# Bounds from the two-particle reduced Hamiltonian: 5 electrons in 6 orbitals of NiB at 3.80 Å

NiB, with its nuclei 3.80 Å apart along z. We keep 5 electrons in 6 localized ROHF/def2-TZVP orbitals of the quartet, and freeze the other 28. Filled in the mean field: 1 = s(B). Half filled: 2 = dxy(Ni), 3 = s(Ni), 4 = py(B). Empty: 5 = px(B), 6 = pz(B).

H = Σ h_pq E_pq + ½ Σ (pq|rs) (E_pq E_rs − δ_qr E_ps), where E_pq = a†_p↑ a_q↑ + a†_p↓ a_q↓. It is defined by these rounded integrals, in units of 10 millihartree, with h_pq = h_qp and (pq|rs) = (qp|rs) = (rs|pq). Any others are zero.
h11 = −162, h22 = −130, h33 = −101, h44 = −136, h55 = −139, h66 = −139, h13 = 1, h16 = 5, h36 = 7
(11|11) = 46, (11|22) = 14, (11|33) = 14, (11|44) = 44, (11|55) = 45, (11|66) = 45, (22|22) = 98, (22|33) = 35, (22|44) = 14, (22|55) = 14, (22|66) = 15, (33|33) = 27, (33|44) = 14, (33|55) = 14, (33|66) = 15, (44|44) = 45, (44|55) = 41, (44|66) = 41, (55|55) = 48, (55|66) = 43, (66|66) = 47
(14|14) = 9, (15|15) = 9, (16|16) = 9, (23|23) = 1, (36|36) = 1, (45|45) = 2, (46|46) = 2, (56|56) = 2
(11|13) = −2, (11|36) = −4, (22|13) = 1, (22|16) = −2, (22|36) = 4, (33|13) = 1, (33|16) = −2, (33|36) = 2, (44|13) = −2, (44|36) = −4, (55|13) = −2, (55|36) = −4, (66|13) = −2, (66|36) = −4
(13|16) = −1, (14|34) = −1, (15|35) = −1

Proved bounds are rounded outwards, and the gaps between them come from the printed numbers. Means, estimates and other approximate numbers below are rounded one at a time, so a list of them can miss its exact total in the last digit, and one that shows as zero may just be small. The bounds and gains that are used to compare choices come from unrounded coefficients, so a proof with rounded ones can differ from them. Choices that are combined are tuned again together, so their gains do not simply add.

The aim is to bound the lowest energy E of 5 electrons from below, with a proof that diagonalizes only a two-particle matrix.

## A trial state

H is small enough to diagonalize numerically, so we use the ground state and its energy to choose a short trial state, allowing up to nine configurations and 36 determinants in all. For an upper bound, mix these configurations, where |2↑↑00↓⟩ means a†_1↑ a†_1↓ a†_2↑ a†_3↑ a†_6↓ acting on the vacuum, and so on:
φ1 = 2|2↑↑00↓⟩ − |2↑↓00↑⟩ − |2↓↑00↑⟩
φ2 = |2↑2000⟩
φ3 = 2|0↑↑20↓⟩ − |0↑↓20↑⟩ − |0↓↑20↑⟩
φ4 = 2|0↑↑02↓⟩ − |0↑↓02↑⟩ − |0↓↑02↑⟩
φ5 = |0↑2020⟩
φ6 = |0↑2200⟩
φ7 = |0↑2002⟩
φ8 = 2|↑↑020↓⟩ − |↑↓020↑⟩ − |↓↑020↑⟩
φ9 = |↑↑↓002⟩ + |↑↓↑002⟩ − 2|↓↑↑002⟩
The determinant |2↑↑00↓⟩ has the energy −2·162 − 130 − 101 − 139 + 46 + 2·14 + 2·14 + 2·45 + 35 + 15 + 15 − 9 − 1 = −447. By the Slater–Condon rules, the lower triangle of ⟨φi|H + 447|φj⟩ is
φ1: 3
φ2: 18, 17
φ3: 54, 0, 303
φ4: 54, 0, 12, 309
φ5: 0, 9, 0, 15, 65
φ6: 0, 9, 15, 0, 2, 68
φ7: 3, 9, 0, 0, 2, 2, 68
φ8: −6, 0, 18, 0, 0, 0, 0, 327
φ9: 6, 0, 0, 0, 0, 0, 3, 0, 150
Take ψ = 50 φ1 − 48 φ2 − 8 φ3 − 8 φ4 + 8 φ5 + 7 φ6 + 3 φ7 + φ8 − 2 φ9. Then ⟨ψ|H + 447|ψ⟩ = −96369 and ⟨ψ|ψ⟩ = 18224, so E ≤ −447 − 96369/18224 ≤ −452.28.

## Putting every pair in the lowest pair state

Each of N particles belongs to N − 1 pairs, so H is the sum over all pairs of M/(N − 1), where M = h(1) + h(2) + (N − 1) v(1, 2) is Coleman's reduced Hamiltonian for two particles, and v is the repulsion. If M's lowest eigenvalue is m, then M − m is a sum of projectors on pair states, each of which contributes the square of an operator that removes a pair. There are N(N − 1)/2 pairs, so E ≥ N m/2.

Write s12 for the singlet pair state of orbitals 1 and 2, t12 for their triplets, and so on. The diagonal of M is 2 h_pp + (N − 1)(pp|pp) for s_pp, and h_pp + h_qq + (N − 1)((pp|qq) ± (pq|pq)) for s_pq and t_pq. All eigenvalues below include the off-diagonal elements too, and were bounded in exact arithmetic.

With N = 5 electrons, the diagonal is
s11 −140, s12 −236, s13 −207, s14 −86, s15 −85, s16 −85, s22 132, s23 −87, s24 −210, s25 −213, s26 −209, s33 −94, s34 −181, s35 −184, s36 −176, s44 −92, s45 −103, s46 −103, s55 −86, s56 −98, s66 −90
t12 −236, t13 −207, t14 −158, t15 −157, t16 −157, t23 −95, t24 −210, t25 −213, t26 −209, t34 −181, t35 −184, t36 −184, t45 −119, t46 −119, t56 −114
Its lowest singlet and triplet eigenvalues are at least −236.76 and −236.79, so E ≥ −2.5·236.79 = −591.975.

The same can be done with the 7 holes. The completely filled state has the energy 259. Holes repel each other as electrons do, and their one-particle matrix is minus the Fock matrix of that state, h′_pq = −h_pq − Σ_r (2 (pq|rr) − (pr|rq)):
h′11 = −181, h′22 = −151, h′33 = −108, h′44 = −204, h′55 = −210, h′66 = −212, h′13 = 8, h′16 = 3, h′36 = 10

With N = 7 holes, the diagonal is
s11 −86, s12 −248, s13 −205, s14 −67, s15 −67, s16 −69, s22 286, s23 −43, s24 −271, s25 −277, s26 −273, s33 −54, s34 −228, s35 −234, s36 −224, s44 −138, s45 −156, s46 −158, s55 −132, s56 −152, s66 −142
t12 −248, t13 −205, t14 −175, t15 −175, t16 −177, t23 −55, t24 −271, t25 −277, t26 −273, t34 −228, t35 −234, t36 −236, t45 −180, t46 −182, t56 −176
Its lowest singlet and triplet eigenvalues are at least −281.55 and −281.84, so E ≥ 259 − 3.5·281.84 = −727.44.

Electrons do better, so go on with electrons. The bound is still about 139.7 below the upper bound.

## Limits on how the pairs can be distributed

From now on let s12 and t12 also stand for the mean numbers of electron pairs in those states, and n1 for the mean number of electrons in orbital 1. Counting pairs gives 4 n1 = 2 s11 + Σ_q (s1q + t1q), over q ≠ 1. The bound lets all 10 pairs sit in one state, which fermions can't do. None of these quantities can be negative:
- 4 − Σ s, summed over all singlet states, which is half the excess of the total spin squared over its least value.
- 1 − n_p + s_pp, 2 − n_p − n_q + 2 s_pq and 6 − 3 n_p − 3 n_q + 2 t_pq, from squaring the operators that add a pair of electrons (the Q condition).
- n_p − 2 s_pp, n_p + s_pq − t_pq and 3 n_p − 3 s_pq − t_pq, from squaring the operators that flip a spin in p, or move a particle from p to q without or with a spin matrix (the G condition).
Subtracting any positive multiples of them from H only lowers it, and changes only the diagonal of M and a constant. Subtracting x s_pq or x t_pq lowers that element by 4x, and subtracting x n_p lowers each element by x for each of its particles in p.

Optimizing all 103 quantities together shows that they could raise the bound to about −513.98 (computed, not proved), and we look for a short proof that comes close to that. We add a few quantities at a time, and stop when the rest would close little of the gap to the upper bound.

## Round 1

The bound so far would be reached by about these numbers of pairs, after sharing out any under 0.1 among the rest:
t12 = 9.76, t26 = 0.24
They imply n ≈ (2.44, 2.50, 0.00, 0.00, 0.00, 0.06), against (1.90, 1.00, 1.13, 0.05, 0.05, 0.87) in ψ. That puts more than two electrons in orbitals 1 and 2. By itself a quantity can help only if it is negative for these numbers, and it can be used most heavily if it is nearly zero in ψ. Each table has a selection of the quantities not yet subtracted. Of those that are clearly negative, it has up to seven that are most negative compared with their effect on M, and any with Σ s. Of those that are clearly positive, it has the one that is smallest in ψ. The last column is what each quantity would add alone, with the best multiples (computed, not proved).

| quantity | for these numbers | in ψ | gain |
| --- | --- | --- | --- |
| 4 − Σ s | 4.00 | 0.00 | 0.0 |
| 1 − n1 + s11 | −1.44 | 0.05 | 26.0 |
| 1 − n2 + s22 | −1.50 | 0.00 | 38.5 |
| 2 − n1 − n2 + 2 s12 | −2.94 | 0.05 | 0.0 |
| n1 + s12 − t12 | −7.32 | 0.95 | 0.0 |
| 3 n1 − 3 s12 − t12 | −2.44 | 2.85 | 15.4 |
| n2 + s12 − t12 | −7.26 | 0.05 | 0.0 |
| 3 n2 − 3 s12 − t12 | −2.26 | 0.15 | 7.3 |

Optimizing these together, and leaving out those that add little, leads us to subtract
2.5(4 − Σ s) + 14.5(1 − n1 + s11) + 28.4(1 − n2 + s22) + 1.3(2 − n1 − n2 + 2 s12)

This leaves the constant 55.5 to pay, and the diagonal of M becomes
s11 −156.4, s12 −190.9, s13 −181.2, s14 −60.2, s15 −59.2, s16 −59.2, s22 87.8, s23 −47.3, s24 −170.3, s25 −173.3, s26 −169.3, s33 −84, s34 −171, s35 −174, s36 −166, s44 −82, s45 −93, s46 −93, s55 −76, s56 −88, s66 −80
t12 −190.5, t13 −191.2, t14 −142.2, t15 −141.2, t16 −141.2, t23 −65.3, t24 −180.3, t25 −183.3, t26 −179.3, t34 −181, t35 −184, t36 −184, t45 −119, t46 −119, t56 −114
Its lowest singlet and triplet eigenvalues are at least −192.44 and −192.41, so E ≥ −2.5·192.44 − 55.5 = −536.6.

## Round 2

The bound so far would be reached by about these numbers of pairs, after sharing out any under 0.1 among the rest:
s11 = 1.63, s12 = 0.81, s13 = 1.19, s36 = 0.14, s66 = 0.1, t12 = 2.71, t13 = 2.64, t26 = 0.52, t36 = 0.26
They imply n ≈ (2.65, 1.01, 1.06, 0.00, 0.00, 0.28).

| quantity | for these numbers | in ψ | gain |
| --- | --- | --- | --- |
| n2 + s12 − t12 | −0.89 | 0.05 | 1.0 |
| 3 n2 − 3 s12 − t12 | −2.11 | 0.15 | 2.2 |
| 3 n3 − 3 s13 − t13 | −3.04 | 0.17 | 4.7 |
| 6 − 3 n1 − 3 n4 + 2 t14 | −1.96 | 0.15 | 2.1 |
| 6 − 3 n1 − 3 n5 + 2 t15 | −1.96 | 0.15 | 2.1 |
| 2 − n1 − n6 + 2 s16 | −0.93 | 0.06 | 5.5 |
| 6 − 3 n1 − 3 n6 + 2 t16 | −2.80 | 0.16 | 6.2 |
| n2 + s23 − t23 | 1.01 | 0.00 | 0.0 |

Optimizing these together with the ones subtracted earlier, and leaving out those that add little, leads us to subtract, in all,
11(1 − n1 + s11) + 27.7(1 − n2 + s22) + 1.2(n2 + s12 − t12) + 1.2(3 n2 − 3 s12 − t12) + 1.4(3 n3 − 3 s13 − t13) + 1.9(6 − 3 n1 − 3 n6 + 2 t16)

This leaves the constant 50.1 to pay, and the diagonal of M becomes
s11 −150.6, s12 −186.8, s13 −177.7, s14 −69.3, s15 −68.3, s16 −62.6, s22 67, s23 −68.3, s24 −187.1, s25 −190.1, s26 −180.4, s33 −102.4, s34 −185.2, s35 −188.2, s36 −174.5, s44 −92, s45 −103, s46 −97.3, s55 −86, s56 −92.3, s66 −78.6
t12 −186.8, t13 −188.9, t14 −141.3, t15 −140.3, t16 −149.8, t23 −76.3, t24 −187.1, t25 −190.1, t26 −180.4, t34 −185.2, t35 −188.2, t36 −182.5, t45 −119, t46 −113.3, t56 −108.3
Its lowest singlet and triplet eigenvalues are at least −190.2 and −190.22, so E ≥ −2.5·190.22 − 50.1 = −525.65.

## Round 3

This round allows every quantity subtracted earlier, including any since left out. With those, the best bound would be reached by about these numbers of pairs, after sharing out any under 0.1 among the rest:
s11 = 0.55, s12 = 0.51, s13 = 0.53, s26 = 0.27, s35 = 1.65, s36 = 0.36, t12 = 1.54, t13 = 2.61, t25 = 0.75, t26 = 0.93, t36 = 0.3
They imply n ≈ (1.57, 1.00, 1.36, 0.00, 0.60, 0.47).

| quantity | for these numbers | in ψ | gain |
| --- | --- | --- | --- |
| 1 − n3 + s33 | −0.36 | 0.00 | 3.2 |
| n5 − 2 s55 | 0.60 | 0.00 | 0.0 |
| n1 + s13 − t13 | −0.51 | 0.83 | 0.2 |
| n3 + s13 − t13 | −0.72 | 0.06 | 0.2 |
| 6 − 3 n1 − 3 n5 + 2 t15 | −0.52 | 0.15 | 0.2 |
| 6 − 3 n2 − 3 n3 + 2 t23 | −1.09 | 1.73 | 4.9 |
| 3 n3 − 3 s35 − t35 | −0.86 | 3.31 | 0.0 |
| 3 n5 − 3 s35 − t35 | −3.15 | 0.06 | 0.2 |

Optimizing these together with the ones subtracted earlier, and leaving out those that add little, leads us to subtract, in all,
37.1(1 − n2 + s22) + 10.2(1 − n3 + s33) + 2.7(n2 + s12 − t12) + 2.5(3 n2 − 3 s12 − t12) + 1.3(n3 + s13 − t13) + 3(3 n3 − 3 s13 − t13) + 2(6 − 3 n1 − 3 n6 + 2 t16) + 5.1(6 − 3 n2 − 3 n3 + 2 t23)

This leaves the constant 89.9 to pay, and the diagonal of M becomes
s11 −128, s12 −168.6, s13 −155, s14 −80, s15 −79, s16 −73, s22 68, s23 −29.6, s24 −167.8, s25 −170.8, s26 −160.8, s33 −104.4, s34 −165.8, s35 −168.8, s36 −154.8, s44 −92, s45 −103, s46 −97, s55 −86, s56 −92, s66 −78
t12 −167, t13 −168.6, t14 −152, t15 −151, t16 −161, t23 −78.4, t24 −167.8, t25 −170.8, t26 −160.8, t34 −165.8, t35 −168.8, t36 −162.8, t45 −119, t46 −113, t56 −108
Its lowest singlet and triplet eigenvalues are at least −171.03 and −171.15, so E ≥ −2.5·171.15 − 89.9 = −517.775.

## Where the slack is

As we saw, all the quantities together give about −513.98. They only change the diagonal of M. The full D, Q and G conditions, whose squares also mix different orbitals, would give about −454.10 with the same limit on the spin (both computed, not proved).

The lower bound is at most 65.50 below the upper bound. Evaluating each nonnegative part in ψ shows where that slack lies.

| part | slack |
| --- | --- |
| 37.1(1 − n2 + s22) | 0.00 |
| 10.2(1 − n3 + s33) | 0.00 |
| 2.7(n2 + s12 − t12) | 0.14 |
| 2.5(3 n2 − 3 s12 − t12) | 0.37 |
| 1.3(n3 + s13 − t13) | 0.07 |
| 3(3 n3 − 3 s13 − t13) | 0.50 |
| 2(6 − 3 n1 − 3 n6 + 2 t16) | 0.33 |
| 5.1(6 − 3 n2 − 3 n3 + 2 t23) | 8.84 |
| the pairs above the lowest eigenvalue of M | 55.23 |
| rounding of the total and of the rows above | 0.02 |

## Result

So, rounding outwards, −517.78 ≤ E ≤ −452.28 is proved for this Hamiltonian. The window is 65.50 wide (about 655 millihartree). Diagonalizing in floating point gives E ≈ −452.52, which isn't part of the proof.